A donor with mass ratio 0.5 in a cavity of radius 2.5, odd in z: finding a lower bound with a short, complete proof

An electron moves at distance r from a charge 1 fixed at the origin, and at distance ρ from the z axis. Its mass is 0.5 along z and 1 across, so throughout, the z terms of ∇² and of products of gradients are divided by 0.5. A hard wall confines it to r ≤ 2.5. E is the lowest level with angular momentum 0 about the z axis that is odd in z. In the crystal's effective atomic units
  H = −∇²/2 + V, with V = −1/r.
A large variational calculation gives a computed E, which guides the searches but is not used in the proofs. The task is to prove a lower bound without a basis set, and to find an upper bound.

The configurations are 0 ≤ ρ ≤ r ≤ 2.5. The lowest state is unique and has no nodes beyond those that its symmetry forces, so it is χ times a function of r and ρ, where χ = z. As ∇²χ = 0, ∇²(χf) = χΔf, where Δf = ∇²f + 2∇χ·∇f/χ. Then
  |∇r|² = 2 − ρ²/r², |∇ρ|² = 1, ∇r·∇ρ = ρ/r, Δr = 6/r + ρ²/r³, Δρ = 1/ρ.

The local energy of φ = χ exp(−S) is
  W = Hφ/φ = V + ΔS/2 − |∇S|²/2.
For any state ψ of this form, integration by parts gives ⟨ψ|H − W|ψ⟩ = ∫|∇ψ − ψ∇φ/φ|²/2 ≥ 0, so E ≥ inf W (Barta's inequality). Here S must be finite inside the region. It may have cusps, but no kink across a surface, which would add a delta function to W. To be checked by hand, the proof must be short, so allow at most 30 terms in the numerator of W minus a constant, as one fraction in r and ρ. Limits are for ε → 0⁺. Proved bounds are rounded outwards.

A beam search adds simple terms to S one at a time, within that limit, with constants sized from the variational calculation. At each step it keeps up to three forms of S, judged by their gap to the computed E and the length of the numerator, and in all it tries about 45. The steps below retrace the start of the winning form, and show in hindsight that all but the last fall short of the final bound. Each new term is compared with others that are picked afterwards, from those that do clearly worse, or from the best few of those that are too long for the search.

Start with S = αr + β ln(6.25 − r²), for which
  W = (3α − 1)/r + αρ²/(2r³) − 8β/(6.25 − r²) − 4βr²/(6.25 − r²)² + 2βρ²/(6.25 − r²)² − (α − 2βr/(6.25 − r²))² + ρ²(α − 2βr/(6.25 − r²))²/(2r²).
A search over simple configurations finds a few that bound inf W from above.
  At r = 2.5 − ε, ρ = 0 (at the wall, along the axis), ε²W tends to C₁ = −β² − β, which must not be negative.
  At r = 1.5, ρ = 0 (along the axis), W is W₁ = −α² + 3αβ/2 − 9β²/16 + 2α − 41β/16 − 2/3.
So inf W ≤ W₁ + C₁ = −α² + 3αβ/2 − 25β²/16 + 2α − 57β/16 − 2/3 = 4291/3072 − (4α − 3β − 4)²/16 − (32β + 33)²/1024. Whatever the coefficients, that is at most 1.4.

Some candidates for a term γf, with all the coefficients optimized (computed):
  f | terms in the numerator | best γ | inf W
  rρ² | 26 | 0.060 | 1.47
  ρ²/(3 + r) | 31 | 0.59 | 1.58
  ρ² | 14 | 0.15 | 1.61
The winning form has f = ρ², for which Δf = 4, so that S = αr + β ln(6.25 − r²) + γρ².
The winning form has two more terms, ln(3 + r) and r³, which raise inf W to about 1.768 (computed). But no short proof is found beyond this step, so stop here.
This step's optimum has α ≈ 0.501, β ≈ −1.00 and γ ≈ 0.146. To leave room to round the coefficients, aim for E ≥ 1.6. No short proof of that is found, nor of E ≥ 1.54, so settle for E ≥ 1.5.

Round the coefficients to fractions one at a time, optimizing the rest again. Repeat with larger denominators, and keep the shortest proof found. With S = 8r/15 − ln(6.25 − r²) + 2ρ²/15,
  ∂S/∂r = 8/15 + 2r/(6.25 − r²) = 8(5 + 4r)(5 − r)/(15(25 − 4r²))
  ∂S/∂ρ = 4ρ/15
  ΔS = 16/(5r) + 8ρ²/(15r³) + 8/15 + 16/(6.25 − r²) + 8r²/(6.25 − r²)² − 4ρ²/(6.25 − r²)²
Multiply W − 1.5 by D = 450r³(25 − 4r²)², which is positive, one part at a time:
  D(V − 1.5) = −281250r² − 421875r³ + 90000r⁴ + 135000r⁵ − 7200r⁶ − 10800r⁷
  DΔS/2 = 450000r² + 75000ρ² + 435000r³ − 144000r⁴ − 24000r²ρ² − 52800r⁵ − 14400r³ρ² + 11520r⁶ + 1920r⁴ρ² + 1920r⁷
  D|∇S|²/2 = 64r(2r² − ρ²)(5 + 4r)²(5 − r)² + 64r²ρ²(25 − 4r²)(5 + 4r)(5 − r) + 16r³ρ²(25 − 4r²)²
    = 80000r³ − 40000rρ² + 96000r⁴ − 8000r²ρ² + 3200r⁵ + 32400r³ρ² − 15360r⁶ − 5120r⁴ρ² + 2048r⁷ − 8064r⁵ρ² + 1024r⁶ρ² + 256r⁷ρ²
  N = D(W − 1.5) = 168750r² + 75000ρ² − 66875r³ + 40000rρ² − 150000r⁴ − 16000r²ρ² + 79000r⁵ − 46800r³ρ² + 19680r⁶ + 7040r⁴ρ² − 10928r⁷ + 8064r⁵ρ² − 1024r⁶ρ² − 256r⁷ρ²
W is lowest near r = 1.4, ρ = 0, so try simple squares, including some that are small there, along with factors that can't be negative in any configuration, and choose among them by linear programming:
  N = 4r(2 − r)²(238r + 149ρ² + 400rρ² + 44r²ρ²)(25 − 4r²)/5 + 2r²(25 − 4r²)(3 − 2r)²(719 + 1560r)/5 + 136r²(25 − 4r²)(5 − 3r)² + r(25 − 4r²)(9 + 16r + 1180r²)(r² − ρ²)/5 + 3ρ²(25 − 4r²)³(8 + 3r)/5
In the final forms, every term is a product of squares and of factors that are nonnegative in the allowed ranges, so W ≥ 1.5 everywhere, and E ≥ 1.5.

For an upper bound, try ψ = χP, with P equal to (6.25 − r²) times a polynomial. With the parameters optimized (computed), a constant polynomial gives 2.224.
For one more term in it, eight candidates are tried. The best, and a few of those that do clearly worse, would give:
  r: 1.833
  ρ²: 2.040
  r² − ρ²: 2.049
  r⁴: 1.932
  r²: 1.859
Keep r.
The other seven are tried for the next term, and are listed in the same way:
  ρ²: 1.814
  r² − ρ²: 1.810
  rρ²: 1.821
  r⁴: 1.830
Keep r² − ρ².

Take S = 0 and P = (23 − 9r + r² − ρ²)(6.25 − r²). By the variational principle E ≤ ⟨WP² + |∇P|²/2⟩/⟨P²⟩, where ⟨X⟩ is the mean of X with weight |χ|². Here
  W = V + ΔS/2 − |∇S|²/2 = −1/r
  P² = 330625/16 − 129375r/8 − 26425r²/16 − 14375ρ²/8 + 35775r³/8 + 5625rρ²/8 − 16311r⁴/16 + 3975r²ρ²/8 + 625ρ⁴/16 − 189r⁵ − 225r³ρ² + 229r⁶/2 − 21r⁴ρ² − 25r²ρ⁴/2 − 18r⁷ + 18r⁵ρ² + r⁸ − 2r⁶ρ² + r⁴ρ⁴
  |∇P|²/2 = 50625/16 − 50625ρ²/(32r²) + 15075r/4 − 4725ρ²/(4r) − 7661r²/4 + 2909ρ²/2 − 1359r³ + 9rρ²/2 + 225ρ⁴/(2r) + 997r⁴ − 1349r²ρ²/2 + 42ρ⁴ − 216r⁵ + 270r³ρ² − 54rρ⁴ + 16r⁶ − 30r⁴ρ² + 16r²ρ⁴ − 2ρ⁶
Averaged over directions with weight |χ|², ρ² → 2r²/5, ρ⁴ → 8r⁴/35 and ρ⁶ → 16r⁶/105. The radial integral has the weight r⁴, with r from 0 to 2.5. Every integrand is then a polynomial.
With the exact means, ⟨P²⟩ ≈ 530.90 and ⟨WP² + |∇P|²/2⟩ ≈ 961.20, which proves E ≤ 1.811.

Together, 1.5 ≤ E ≤ 1.811, a window of 0.311.